Spectral gap of a quantum graph with ten vertices and twelve wires

The wires are BE, CI, DF, DJ, FG of length 1; AB, AH, BC, CG, EG of length 2; AD, EF of length 3. The Hamiltonian is −d²/dx², with ψ continuous and outgoing slopes that add up to zero at each vertex, so λ₁ = 0. Bound the gap λ₂. How far does it rise when two vertices are merged?

Bounds are rounded outwards (lower ones down, upper ones up). Percentages and ratios come from the printed bounds.

Cutting AH, CI or DJ disconnects the graph, so rearrangement compares it only with an interval of the same length 21 (Nicaise): λ₂ ≥ π²/441 ≥ 0.0223.

From above, take ψ linear on each wire, with A = 8, B = −1, C = −6, D = 2, E = −3, F = −2, G = −4, H = 12, I = −6, J = 2.

wire | ℓ | ∫ψ′² | ∫ψ | ∫ψ²
AB | 2 | 81/2 | 7 | 38
AD | 3 | 12 | 15 | 84
AH | 2 | 8 | 20 | 608/3
BC | 2 | 25/2 | −7 | 86/3
BE | 1 | 4 | −2 | 13/3
CG | 2 | 2 | −10 | 152/3
CI | 1 | 0 | −6 | 36
DF | 1 | 16 | 0 | 4/3
DJ | 1 | 0 | 2 | 4
EF | 3 | 1/3 | −15/2 | 19
EG | 2 | 1/2 | −7 | 74/3
FG | 1 | 4 | −3 | 28/3
all | 21 | 599/6 | 3/2 | 1508/3

With its mean removed, λ₂ ≤ (599/6)/(1508/3 − (3/2)²/21) = 8386/42215 ≤ 0.1987.

On all such functions, ∫ψ′² − 0.18∫ψ² has the diagonal (0.9133, 1.7, 1.7, 2.033, 1.473, 2.033, 1.7, 0.38, 0.94, 0.94) and the off-diagonals −1.03 for ℓ = 1, −0.56 for ℓ = 2 and −0.4233 for ℓ = 3. Of its pivots 0.913, 1.36, 1.47, 1.78, 0.539, 0.865, −3.25, 0.163, 0.213, 0.343, one is negative, so these functions' gap exceeds 0.18. The rest of a general ψ vanishes at the vertices, adds its energy without a cross term, and costs at least π²/9. By Cauchy–Schwarz, 1/λ₂ ≤ 1/0.18 + 9/π², so λ₂ ≥ 0.1546. Dividing the wires into equal elements, the same two arguments give:

length | nodes | lower | upper | width/upper | time
1 | 19 | 0.1826 | 0.1862 | 1.9% | 1 ms
1/2 | 40 | 0.18314 | 0.18400 | 0.47% | 2 ms
1/4 | 82 | 0.18325 | 0.18348 | 0.13% | 5 ms
1/8 | 166 | 0.183287 | 0.183342 | 0.030% | 20 ms

On a wire of length ℓ, a solution of energy k² is fixed by its end values, which allows an exact count. The number of levels below k² is Σ⌊kℓ/π⌋ plus the number of negative Gaussian pivots of the vertex matrix with diagonal Σ cot kℓ and off-diagonals −1/sin kℓ.

Here every kℓ is below π, so only the pivots count.

k | pivots, A to J | count
0.42813 | 2.03, 3.06, 3.35, 3.96, 1.04, 1.26, −18.5, 0.249, 0.081, 0.00094 | 1
0.42814 | 2.03, 3.06, 3.35, 3.96, 1.04, 1.26, −18.5, 0.249, 0.081, −0.0029 | 2

The count alone gives 0.1832952 ≤ λ₂ ≤ 0.1833039, and its lower bound is 8.2 times the first one.

Merging is one constraint, so the new gap lies between λ₂ and λ₃. The same count gives λ₃ ≤ 0.2946, and is repeated for eight of the 45 pairs, starting where the trial ψ differs most.

merged | trial ψ at its vertices | new λ₂ ≥ | new λ₂ ≤ | change of midpoint
C with H | −6, 12 | 0.29439 | 0.29440 | +61%
F with H | −2, 12 | 0.23918 | 0.23919 | +30%
H with J | 12, 2 | 0.20573 | 0.20574 | +12%
A with D | 8, 2 | 0.20325 | 0.20326 | +11%
D with E | 2, −3 | 0.19665 | 0.19666 | +7.3%
F with J | −2, 2 | 0.19461 | 0.19462 | +6.2%
B with E | −1, −3 | 0.19005 | 0.19006 | +3.7%
E with G | −3, −4 | 0.18487 | 0.18488 | +0.86%

Among these, the largest rise is 61%, for C with H.